20 + 6 + 3 unequal charges on the sphere S² with the Coulomb repulsion 1/r

29 classical particles lie on the unit sphere in ℝ³: 20 of kind A with charge q = 1, 6 of kind B with charge q = 2 and 3 of kind C with charge q = 10. A pair at chord distance r has the energy qq′ times 1/r. Enclose the lowest total energy E₀.

Bounds are rounded outwards (lower ones down, upper ones up). Unless stated otherwise, gaps come from the printed bounds.

With t = x·y = 1 − r²/2, two unit charges have f(t) = 1/(2 − 2t)^(1/2). The zonal polynomials of S² are P₁ = t, P₂ = (3t² − 1)/2, P₃ = (5t³ − 3t)/2, P₄ = (35t⁴ − 30t² + 3)/8, … By the addition theorem, Σ_ij z_i z_j P_k(t_ij) ≥ 0 for any weights z.

First take z = q. Then any h = Σ c_k P_k ≤ f with c₁, c₂, … ≥ 0 gives E₀ ≥ [3844c₀ − 344h(1)]/2, as Σq = 62 and Σq² = 344. That is the Delsarte–Yudin problem for M = 961/86 ≈ 11.174 equal particles. If their low multipoles vanished, a particle's partners would have Σ t^j = M⟨t^j⟩ − 1, with the uniform average ⟨t^j⟩, that is −1, 2.7248, −1, 1.2349, −1, … The best h of degree m touches f at the nodes t of their Gauss or Radau rule, with weights w, and proves 172 Σ w f. The table uses the unrounded t and w.
m | t (w) | f(t) | lower bound
1 | −0.098 (10.17) | 0.6747 | 1180
2 | −1 (2.45), 0.188 (7.72) | 0.5000, 0.7847 | 1253.1
3 | −0.649 (4.68), 0.370 (5.5) | 0.5506, 0.8911 | 1285.5
4 | −1 (0.85), −0.480 (4.5), 0.416 (4.83) | 0.5000, 0.5812, 0.9256 | 1291.1

A single h touches f at the same t for all pairs, whatever their charges. Instead give pairs of the kinds a and b their own h_ab = c_ab + Σ G_k[a, b] P_k ≤ f. If the matrices G_k are positive semidefinite, each multipole term T_k = ½ Σ_ij q_i q_j G_k[a_i, a_j] P_k(t_ij) is nonnegative, and E is a constant plus Σ_pairs qq′(f − h_ab) + Σ T_k. A certificate of degree 3, checked in interval arithmetic, is
h_AA = 0.8233 + 0.589 P₁ + 0.356 P₂ + 0.206 P₃
h_AB = 0.8249 + 0.574 P₁ + 0.338 P₂ + 0.18 P₃
h_AC = 0.8096 + 0.477 P₁ + 0.22 P₂ + 0.072 P₃
h_BB = 0.8251 + 0.56 P₁ + 0.321 P₂ + 0.158 P₃
h_BC = 0.806 + 0.465 P₁ + 0.209 P₂ + 0.063 P₃
h_CC = 0.7754 + 0.387 P₁ + 0.137 P₂ + 0.026 P₃
The G_k pass an exact positivity test, with determinants 2.4×10⁻⁷, 2.8×10⁻⁸, 1.2×10⁻⁷. The constant is qq′c_ab for each pair, less ½q² Σ_k G_k[a, a] for each particle:
E₀ ≥ 190 × 0.8233 + 240 × 0.8249 + 600 × 0.8096 + 60 × 0.8251 + 360 × 0.806 + 300 × 0.7754 − 10 × 1.151 − 12 × 1.039 − 150 × 0.55 = 1305.971.

Semidefinite programs give the best certificates. The middle columns are the dual optimum's nearest shell with at least 0.05 partners, as t (partners), and are uncertified.
degree | A around A | A around B | A around C | B around B | B around C | C around C | lower bound | seconds
1 | 0.053 (19) | 0.037 (20) | −0.102 (20) | 0.021 (5) | −0.121 (6) | −0.283 (2) | 1185 | 0.06
2 | 0.394 (15.36) | 0.372 (16.69) | 0.174 (13.48) | 0.349 (3.51) | 0.144 (4.31) | −0.117 (2) | 1263.7 | 0.09
3 | 0.628 (11.03) | 0.6 (9.11) | 0.332 (10.88) | 0.571 (3.26) | 0.293 (3.55) | −0.057 (1.46) | 1306.6 | 0.1
6 | 0.812 (5.55) | 0.774 (3.55) | 0.471 (9.2) | 0.732 (1.9) | 0.401 (3.49) | −0.503 (1.98) | 1337.39 | 0.3
9 | 0.865 (2.58) | 0.81 (3.54) | 0.534 (9.44) | 0.752 (2.26) | 0.408 (1.25) | −0.486 (1.94) | 1343.304 | 0.4
15 | 0.862 (2.31) | 0.814 (3.91) | 0.549 (8.86) | 0.758 (1.87) | 0.437 (0.83) | −0.414 (1.42) | 1343.700 | 0.8
24 | 0.862 (2.31) | 0.814 (3.88) | 0.549 (8.84) | 0.759 (1.88) | 0.436 (0.83) | −0.417 (1.43) | 1343.705 | 1.7

The best of 800 numerical descents (point group C1) has its nearest pairs in these ranges (up to four in a row).
pairs | t (partners) | energy of all such pairs
A around A | 0.89 to 0.83 (2.4), 0.67 (0.1), 0.58 to 0.25 (3.8), 0.17 to −0.99 (12.7) | 162.313
A around B | 0.84 to 0.78 (4), 0.57 to 0.23 (4.17), 0.16 (0.33), 0.1 to 0.08 (0.5) | 211.159
A around C | 0.58 to 0.48 (8), 0.41 (0.33), 0.18 to 0.06 (4), −0.1 to −0.13 (0.67) | 480.319
B around B | 0.78 to 0.71 (1.33), 0.46 to 0.4 (0.67), 0.27 (0.33), −0.17 (0.33) | 51.266
B around C | 0.48 to 0.43 (1.33), 0.11 to −0.01 (2.67), −0.26 to −0.28 (0.67), −0.39 (0.33) | 263.852
C around C | −0.33 to −0.38 (1.33), −0.73 (0.67) | 175.228
So 1343.705 ≤ E₀ ≤ 1344.137. Relative to the correlation energy (the 405.9 saved over random positions), the gap is 13% with a single h of degree 4, and with matrices 39% at degree 1, 20% at 2, 9.2% at 3, 1.7% at 6, 0.21% at 9, 0.11% at 15 and 0.11% at 24.

From unrounded values, the last gap comes from f − h on AC pairs (13%), f − h on AB pairs (11%), f − h on AA pairs (10%), f − h on BC pairs (8%) and other terms, each no larger (58% in all). In the degree-24 certificate, the top eigenvectors of G₁, G₂, …, times the charges, weight a C 7.26, 5.03, 2.81, 0.86, −0.57, −1.35, −1.44, −0.88 times as much as an A, against the charge ratio 10.